Stability against breakup of charges (+2, +2, −2, −1, −1) of masses (3, 3, 2, 1, 1)

Five point charges move in continuous three-dimensional space, with H = Σ pᵢ²/2mᵢ + Σᵢ<ⱼ qᵢqⱼ/rᵢⱼ and ħ = 1. Particles 1 to 5 have charges +2, +2, −2, −1, −1 and masses 3, 3, 2, 1, 1. E is the bottom of the spectrum, at zero total momentum, with identical particles symmetric in space. Labels such as 13 name groups of particles. Is there a bound state, and by how much?

All bounds are rounded outwards (lower ones down, upper ones up), with T rounded up. Percentages come from the printed numbers and, except the first trial function's, are rounded down.

By the HVZ theorem the continuum starts at the lowest breakup into two fragments. A trial energy proves binding only against lower bounds on those. A fragment with no attraction counts as 0, and a pair with attraction −g/r and ν = 1/mᵢ + 1/mⱼ has −g²/(2ν). Triples are bounded below by a verified local energy (Barta) or by their pairs, and quadruples by a splitting into triples. Upper bounds come from Gaussians or from their own breakups. Rounded outwards:
13, 23: g = 4, ν = 5/6, energy −9.6
14, 15, 24, 25: g = 2, ν = 4/3, energy −1.5
123: [−10.1582, −10.1083], at least 5.2% below its pair 13
124, 125: [−1.5022, −1.5000], not shown to be below its pair 14
134, 135, 234, 235: [−9.6136, −9.6000], not shown to be below its pair 13
145, 245: [−2.1736, −2.1693], at least 44% below its pair 14
1234, 1235: [−12.5181, −11.6593]
1245: [−3.0171, −3.0000]
1345, 2345: [−9.6144, −9.6000]

The breakups, up to symmetry, are:
fragments | their charges | energy
145 + 23 | 0, 0 | [−11.7736, −11.7693]
1234 + 5 | +1, −1 | [−12.5181, −11.6593]
134 + 25 | −1, +1 | [−11.1136, −11.1000]
123 + 45 | +2, −2 | [−10.1582, −10.1083]
1345 + 2 | −2, +2 | [−9.6144, −9.6000]
1245 + 3 | +2, −2 | [−3.0171, −3.0000]
124 + 35 | +3, −3 | [−1.5022, −1.5000]
345 + 12 | −4, +4 | 0
The threshold is in [−12.5181, −11.7693]. If the lowest breakup has oppositely charged fragments, their 1/r tail binds them. So it's enough to get below the breakups whose fragments aren't oppositely charged, which lie at or above −11.7736 (145 + 23).

A first trial function is exp(−Σ aᵢⱼrᵢⱼ²), with a₁₃ = a₂₃ = 2.7, a₁₄ = a₁₅ = a₂₄ = a₂₅ = 0.22 and the rest zero. Its kinetic energy is (3/2)Σaν ≈ (3/2)(2 × 2.7 × 5/6 + 4 × 0.22 × 4/3) ≈ 8.51. Each ⟨1/r⟩ is √(8/(πΩ)), where Ω is the pair's resistance in a network of conductances aᵢⱼ: Ω₁₂ = 0.6369, Ω₁₃ = Ω₂₃ = 0.3444, Ω₁₄ = Ω₁₅ = Ω₂₄ = Ω₂₅ = 2.432, Ω₃₄ = Ω₃₅ = 2.458, Ω₄₅ = 4.545. The potential energy is 4 × 2.000 − 8 × 2.719 − 8 × 1.023 + 4 × 1.018 + 0.7485 ≈ −17.12. The total, about −8.61, is 31% short of −12.5181.

Sums of such Gaussians, symmetrized and with every aᵢⱼ locally optimized as a random search adds terms, under a growing cap on their widths, give in ball arithmetic the upper bounds U. Margins are relative, and rounded down.
Gaussians | U | margin below −12.5181 | below −11.7693 (no proof) | seconds
1 | −10.39 | −17.1% | −11.8% | 0.03
4 | −11.87 | −5.18% | 0.855% | 0.1
12 | −12.26 | −2.07% | 4.16% | 0.8
35 | −12.3528 | −1.33% | 4.95% | 2.4
100 | −12.3684 | −1.20% | 5.09% | 7.6
300 | −12.3706 | −1.18% | 5.10% | 38

U first passes −11.7736 with four Gaussians, so the system is bound. But U doesn't get below −12.5181, so no least binding energy is proved. A separate splitting of H into triples gives E ≥ −14.469, so the binding energy is at most 2.70.

In the last trial state (⟨1/r⟩ is rounded so as to raise the energy, and ⟨r⟩ is uncertified):
pairs | qᵢqⱼ | ⟨1/r⟩ | ⟨r⟩ | ⟨r⟩ of the pair alone
12 | +4 | 1.6541 | 0.776 | –
13, 23 | −4 | 3.3679 | 0.522 | 0.313
14, 15, 24, 25 | −2 | 1.1739 | 1.26 | 1.00
34, 35 | +2 | 1.0577 | 1.31 | –
45 | +1 | 0.74652 | 1.78 | –
Its potential energy is thus V ≤ −24.740, and its kinetic energy is found to be T ≤ 7.0385/m₁ + 7.0385/m₂ + 11.906/m₃ + 0.86282/m₄ + 0.86282/m₅. For other masses the same state, best dilated, gives E ≤ −V²/(4T). That proves binding if it's below each breakup whose fragments don't have opposite charges, since a 1/r tail binds any that do. For a fragment of three or more, lighter particles keep the lower bound, and ones f times as heavy at worst multiply it by f. For example:
change | T | E ≤ | those breakups ≥ | verdict
m₁ × 0.8 | 12.958 | −11.808 | −11.774 (145 + 23) | bound
m₁ × 1.25 | 11.902 | −12.856 | −12.609 (13 + 245) | bound
m₃ × 0.8 | 13.860 | −11.040 | −10.522 (13 + 245) | bound
m₃ × 1.25 | 11.181 | −13.685 | −13.083 (13 + 245) | bound
m₄ × 0.8 | 12.587 | −12.156 | −11.774 (13 + 245) | bound
m₄ × 1.25 | 12.199 | −12.543 | −12.317 (13 + 245) | bound
m₁ and m₂ × 0.8 | 13.545 | −11.296 | −10.901 (13 + 245) | bound
m₁ and m₂ × 1.25 | 11.433 | −13.383 | −13.152 (13 + 245) | bound
m₄ and m₅ × 0.8 | 12.803 | −11.951 | −11.774 (13 + 245) | bound
m₄ and m₅ × 1.25 | 12.026 | −12.723 | −12.317 (13 + 245) | bound